Temple's bound for H₆⁵⁺ as a piece of the face-centred cubic lattice

Nuclei 1–6, each of charge 1, are fixed at (0,0,1), (1,1,1), (1,2,0), (1,2,2), (2,2,1) and (3,3,1), in units of 3/√2. An electron in ℝ³, at distances r₁, …, r₆ from them, has H = −½Δ − 1/r₁ − … − 1/r₆ in atomic units. We enclose its ground energy E from a trial function's mean ⟨H⟩ and variance σ².

Bounds are rounded outwards (lower ones down, upper ones up), and gaps come from the printed numbers. Each basis's ⟨H⟩ and Eckart's numerator are rounded up, and ρ and Eckart's denominator down.

The point group C₂v makes the sites within {1,6}, {2,5} and {3,4} equivalent. The distances, which the sums use unrounded, are
site | to 1 | to 2 | to 3 | to 4 | to 5 | to 6 | others' charge/distance, summed | ⟨H⟩ in its 1s orbital
1 | 0 | 3 | 5.20 | 5.20 | 6 | 9 | 0.996 | −1.49
2 | 3 | 0 | 3 | 3 | 3 | 6 | 1.50 | −1.99
3 | 5.20 | 3 | 0 | 4.24 | 3 | 5.20 | 1.29 | −1.78

The ground state has no node, so the group leaves it unchanged, and all trial functions below are invariant too. If ρ is at most the next level of that symmetry, then ⟨(H−E)(H−ρ)⟩ ≥ 0, so E ≥ ⟨H⟩ − σ²/(ρ − ⟨H⟩) once ⟨H⟩ < ρ. Birman–Schwinger with N Sturmian shells on each of the 6 sites and a bounded tail certifies these floors under the first three such levels:
N | lowest | second | third | time
2 | −3.58 | −3.56 | −3.55 | 20 ms
4 | −2.32 | −2.07 | −2.04 | 20 ms
6 | −2.18 | −1.77 | −1.66 | 50 ms
8 | −2.15 | −1.71 | −1.57 | 0.1 s
12 | −2.14 | −1.69 | −1.53 | 1.8 s
13 | −2.138 | −1.680 | −1.522 | 2.6 s
So take ρ = −1.68.

As a first trial function u, add up
e^(−0.4rᵢ²) + e^(−2.5rᵢ²) for i = 1,6;
e^(−0.08rᵢ²) + 10e^(−0.4rᵢ²) + 7e^(−2.5rᵢ²) for i = 2,5;
4e^(−0.4rᵢ²) + 3e^(−2.5rᵢ²) for i = 3,4.
With T = −½Δ and V = T − H, normalized u has ⟨T⟩ = 0.382, ⟨V⟩ = 2.468, ‖Tu‖² = 0.615, 2⟨Tu,Vu⟩ = 2.916 and ⟨V²⟩ = 6.911. So ⟨H⟩ is in [−2.087, −2.086] and σ² = ‖Hu‖² − ⟨H⟩² ≈ 0.615 − 2.916 + 6.911 − 4.351, from unrounded integrals, is at most 0.259, which gives E ≥ −2.087 − 0.259/0.406 ≥ −2.73.

Now give each site Gaussians with exponents 0.02×2.5ʲ, j = 0–31 for s, 1–10 for p, 1–6 for d and 2–4 for f, and keep their combinations of that symmetry; the interval integrals take 8.4 s. Temple uses the Ritz vector, and Lehmann's bound is Temple's maximized over the basis, which grows in j or in angular momentum, whichever gives the smaller σ². The split is the percentage of σ² within 0.12 of a site, from 0.12 to 1.2, and beyond 1.2 (uncertified).
basis | size | ⟨H⟩ | σ² ≤ | split | Temple | Lehmann | its gap/(−E)
s, j≤3 | 12 | −2.054 | 0.309 | 33/52/15 | −2.89 | −2.78 | 34%
s, j≤6 | 21 | −2.104 | 0.235 | 73/17/10 | −2.66 | −2.55 | 21%
s, j≤10 | 33 | −2.106 | 0.0784 | 53/18/29 | −2.30 | −2.27 | 7.7%
s, j≤15 | 48 | −2.1063 | 0.0417 | 13/33/54 | −2.205 | −2.177 | 3.3%
sp, j≤15 | 108 | −2.1332 | 0.00773 | 51/12/37 | −2.151 | −2.150 | 0.79%
spd, j≤15 | 162 | −2.13469 | 0.00421 | 95/1/4 | −2.1440 | −2.1436 | 0.42%
spd, j≤20 | 177 | −2.13469 | 0.000636 | 64/10/26 | −2.1361 | −2.1360 | 0.061%
spd, j≤25 | 192 | −2.134695 | 0.000278 | 17/23/60 | −2.13531 | −2.13522 | 0.025%
spdf, j≤25 | 228 | −2.134743 | 7.61×10⁻⁵ | 60/19/21 | −2.13492 | −2.13488 | 0.0064%
spdf, j≤31 | 246 | −2.1347432 | 3.77×10⁻⁵ | 20/38/42 | −2.134827 | −2.134794 | 0.0024%
In the last row Temple's bound is 3.77×10⁻⁵/0.455 ≈ 8.3×10⁻⁵ under ⟨H⟩, and beats the Sturmian floor −2.138.

Raising the top exponent from 18626 to 1.8×10⁶ divides σ² by 6.6 and lifts Temple's bound by 0.0079, while the unrounded ⟨H⟩ moves by 8×10⁻⁹. A missing cusp costs variance in proportion to (charge × ψ)² at the site. The best ψ has |ψ| = 0.026 at {1,6}, |ψ| = 0.35 at {2,5} and |ψ| = 0.17 at {3,4}, which, counting every site, predicts shares of <1%, 81% and 19%; within 0.12 of the sites, the row spd, j≤15 has <1%, 81% and 18%. In the row s, j≤15, Lehmann's vector cuts Temple's error, measured from −2.1347432, 1.7-fold although only 88% of it is the wanted state; 11% is the last row's second Ritz state, at −1.67.

Leaving out some of the 246 functions moves the two unrounded bounds as follows:
left out | ⟨H⟩ rises by | Lehmann falls by
j>10 | 7.4×10⁻⁶ | 0.074
exponents up to 0.05 | 1.5×10⁻⁷ | 1.7×10⁻⁶
p | 0.0018 | 0.0087
d | 0.00086 | 0.0042
f | 4.8×10⁻⁵ | 0.00033
those on {1,6} | 0.00028 | 0.00039
those on {2,5} | 0.057 | 0.043
those on {3,4} | 0.013 | 0.0057

The second level's floor from N = 2, −3.56, is under E itself and can't serve as ρ. With ρ = −2.07 from N = 4, Temple's last gap would be 0.00058 in place of 8.3×10⁻⁵. Ignoring symmetry, ρ couldn't exceed the first excited level, about −1.867 (uncertified), which would widen the gap at least 1.6-fold. Lehmann's method with two levels under ρ = −1.53 gives E ≥ −2.134782. Its floor for the second level of this symmetry, with the second Ritz value, puts that level in [−1.67299, −1.67274], which is [0.46175, 0.46205] above E. By Eckart's inequality, at most (⟨H⟩ − E)/(ρ − E) ≤ 3.9×10⁻⁵/0.454 ≤ 8.6×10⁻⁵ of the last Ritz vector's squared norm lies outside the true state. Altogether −2.134782 ≤ E ≤ −2.1347432.